Quantum Max Cut on a graph with 6 vertices and 10 edges, with weights

On 6 qubits, hᵢⱼ = (1 − SWAPᵢⱼ)/2 projects on a singlet. Bound the top eigenvalue λ of Σ w hᵢⱼ over the 10 edges:
w = 3 on 3–6, 4–6, 5–6
w = 2 on 1–2, 2–3, 2–5, 2–6, 3–4, 4–5
w = 1 on 1–6

Bounds are rounded outwards (lower ones down, upper ones up). Percentages come from the printed bounds, and the share of λ that the matching achieves is rounded down.

Any state's score bounds λ from below. A maximum cut, {1,3,5} | {2,4,6}, misses 2–6, 4–6, and scores 17/2 as a product state. Singlets on the matching 1–2, 3–4, 5–6 leave 1/4 on the other edges, and score 7 + 15/4 = 10.75.

From above, a star of d edges has Σh ≤ (d+1)/2, so the positive parts of 2⟨h⟩ − 1 form a fractional matching. Its dual, yᵢ + yⱼ ≥ w with y = 2 on {2,6} and 1 on {3,4,5} (0 elsewhere), gives λ ≤ (22 + 7)/2 = 14.5.

Squares of Hermitian operators are nonnegative, and expand by h² = h and {hᵢⱼ, hᵢₖ} = (hᵢⱼ + hᵢₖ − hⱼₖ)/2. Images are under (3 5).
  (5 − 3h₁₂ − 2(h₂₃ + h₂₅ + h₂₆))² = 25 − 12h₁₂ − 9(h₂₃ + h₂₅ + h₂₆) − 3(h₁₃ + h₁₅ + h₁₆) − 2(h₃₅ + h₃₆ + h₅₆), weight 4
  (6 − 2h₂₃ − 3h₃₄ − 4h₃₆)² = 36 − 13h₂₃ − 18h₃₄ − 22h₃₆ − 3h₂₄ − 4h₂₆ − 6h₄₆, weight 1, 2 images
  (2 − (h₁₆ + h₂₆ + h₃₆ + h₅₆))² = 4 − 1.5(h₁₆ + h₂₆ + h₃₆ + h₅₆) − 0.5(h₁₂ + h₁₃ + h₁₅ + h₂₃ + h₂₅ + h₃₅), weight 10
  (3 − 2(h₃₄ + h₃₆ + h₄₆))² = 9 − 6(h₃₄ + h₃₆ + h₄₆), weight 6, 2 images
The weighted sum is ≥ 0, with constant 4×25 + 2×36 + 10×4 + 2×6×9 = 320. Dropping non-edges, each coefficient of −h should reach 27w:
  1–2: 4×12 + 10×0.5 = 53, short by 1
  1–6: 4×3 + 10×1.5 = 27
  2–3, 2–5: 4×9 + 13 + 10×0.5 = 54
  2–6: 4×9 + 2×4 + 10×1.5 = 59
  3–4, 4–5: 18 + 6×6 = 54
  3–6, 5–6: 4×2 + 22 + 10×1.5 + 6×6 = 81
  4–6: 2×6 + 2×6×6 = 84
Since h ≤ 1, λ ≤ (320 + 1)/27 < 11.8889.

Diagonalization certifies 11.61803 ≤ λ ≤ 11.61804. Measured from the lower end, the stars are 25% off and these squares 2.3%. At level k of a hierarchy, a semidefinite program finds the best sum of squares of degree-k polynomials in Paulis or swaps:
  Pauli level 1 (11 moments): λ ≤ 14.9422, 29% off
  swap level 1 (38 moments): λ ≤ 11.61804, <0.001% off
  Pauli level 2 (38 moments): λ ≤ 11.61804, <0.001% off
  swap level 2 (47 moments, 0.1 s): λ ≤ 11.61804, <0.001% off

Total spin 3 scores 0. For each lower total spin S, the top eigenvalue, and its bound from swap level 1 with ⟨hS²⟩ = S(S+1)⟨h⟩ imposed:
  S = 2, irrep [5,1], dimension 6 − 1 = 5: x/2 ≈ 7.383, where x⁴ − 37x³ + 475x² − 2431x + 3912 = 0; bound 7.384
  S = 1, irrep [4,2], dimension 15 − 6 = 9: 10.716; bound 10.740
  S = 0, irrep [3,3], dimension 20 − 15 = 5: x/2 ≈ 11.618, where x² − 42x + 436 = 0; bound 11.619
Only S = 0 has a bound reaching λ.

By the printed squares alone, the matching achieves 10.75/11.8889 ≥ 90.4% of λ.